Temple and Schur bounds for Fe₄ as a sulfide-bridged chain

Sites 1, 4 are Fe³⁺ (s = 5/2); sites 2, 3 are Fe²⁺ (s = 2). H = Σ J Sᵢ·Sⱼ over 3 bonds (model values, cm⁻¹):
J = 300 on 3–4
J = 250 on 1–2
J = 70 on 2–3
Bound E(S), the lowest energy of total spin S, and find the ground state's spin.

Bounds are rounded outwards (lower ones down, upper ones up), and the squared elements w and the terms of Schur's sum are rounded up. Errors and differences come from the printed numbers.

With S(…) summing spins, H is H₀ = 250 S₁·S₂ + 300 S₃·S₄ plus V = 70 S₂·S₃. If S(1,2) and S(3,4) have spins a and b, H₀ has Kambe's levels ε = 125 a(a+1) + 150 b(b+1) − 4056.25. Also 70 S₂·S₃ ≥ −70×2×(2 + 1) = −420.

By Weyl, a sector's nth level is at least its nth ε − 420; ρ is this bound for n = 2. Its first Kambe state has ⟨H⟩ = η ≥ E, where each bond of V adds J × projection factors × the dot product of the groups it joins. V's squared elements w to other states follow from 6j symbols, and only nonzero ones are listed. Temple gives E ≥ η − Σw/(ρ − η) if η < ρ. The Schur complement gives E ≥ L if L < ρ and Σ w/(ε − 420 − L) ≤ η − L.

S = 0, 5 multiplets: (a, b) = (1/2, 1/2) at ε = −3850, (3/2, 3/2) at −3025, (5/2, 5/2) at −1650, (7/2, 7/2) at 275, …
  η = −3850 + 70×(−4/3)×(−4/3)×(−3/4) = −11830/3, between −3943.34 and −3943.33, and ρ = −3445.
  To (3/2, 3/2) at −3025: w = 70²×98/9 < 53356
  Temple: E ≥ −3943.34 − 53356/498.33 ≥ −4050.5.
  Schur: L = −4034 works, as 53356/589 ≤ 90.59 ≤ 90.66.

S = 1, 13 multiplets: (a, b) = (1/2, 1/2) at ε = −3850, (3/2, 1/2) at −3475, (1/2, 3/2) at −3400, (3/2, 3/2) at −3025, …
  η = −3850 + 70×(−4/3)×(−4/3)×(1/4) = −34370/9, between −3818.89 and −3818.88, and ρ = −3895.
  To (3/2, 1/2) at −3475: w = 70²×224/81 < 13551
  To (1/2, 3/2) at −3400: w = 70²×224/81 < 13551
  To (3/2, 3/2) at −3025: w = 70²×490/81 < 29642
  Temple fails, as η ≥ ρ.
  Schur: L = −4032.2 works, as 13551/137.2 + 13551/212.2 + 29642/587.2 ≤ 98.77 + 63.86 + 50.49 = 213.12 ≤ 213.31.

S = 2, 18 multiplets: (a, b) = (3/2, 1/2) at ε = −3475, (1/2, 3/2) at −3400, (3/2, 3/2) at −3025, (5/2, 1/2) at −2850, …
  η = −3475 + 70×(2/15)×(−4/3)×(3/4) = −10453/3, between −3484.34 and −3484.33, and ρ = −3820.
  To (1/2, 3/2) at −3400: w = 70²×49/9 < 26678
  To (3/2, 3/2) at −3025: w = 70²×28/225 < 609.8
  To (5/2, 1/2) at −2850: w = 70²×64/25 = 12544
  To (5/2, 3/2) at −2400: w = 70²×98/25 = 19208
  Temple fails, as η ≥ ρ.
  Schur: L = −3892.4 works, as 26678/72.4 + 609.8/447.4 + 12544/622.4 + 19208/1072.4 ≤ 368.49 + 1.37 + 20.16 + 17.92 = 407.94 ≤ 408.06.

Diagonalization certifies −3999.431 ≤ E(0) ≤ −3999.430. Errors from that upper end, relative to η − E ≈ −3943.33 + 3999.43 = 56.1, with Schur and Ritz keeping the lowest Kambe states exactly:
  Weyl: ≥ −4270 (482%)
  Temple: ≥ −4050.5 (91%)
  1 state: ≥ −4034 (62%), ≤ −3943.33 (100%)
  2 states: ≥ −3999.62 (0.34%), ≤ −3998.4 (1.8%)
  3 states: ≥ −3999.431 (<0.01%), ≤ −3999.427 (<0.01%)
Second-order perturbation theory, −3943.33 − 53356/825 ≈ −4008.0, is too low by 15% of η − E.

For other spins Weyl gives E(3) ≥ −3445 from (3/2, 3/2), E(4) ≥ −2820 from (5/2, 3/2), E(5) ≥ −2070 from (5/2, 5/2), and no less for the rest. That leaves S = 0 and 1 open. With every sector diagonalized, E(0) ≤ −3999.43 and any other spin has E ≥ −3921.79, so 0 is lowest, by at least 77.64 cm⁻¹.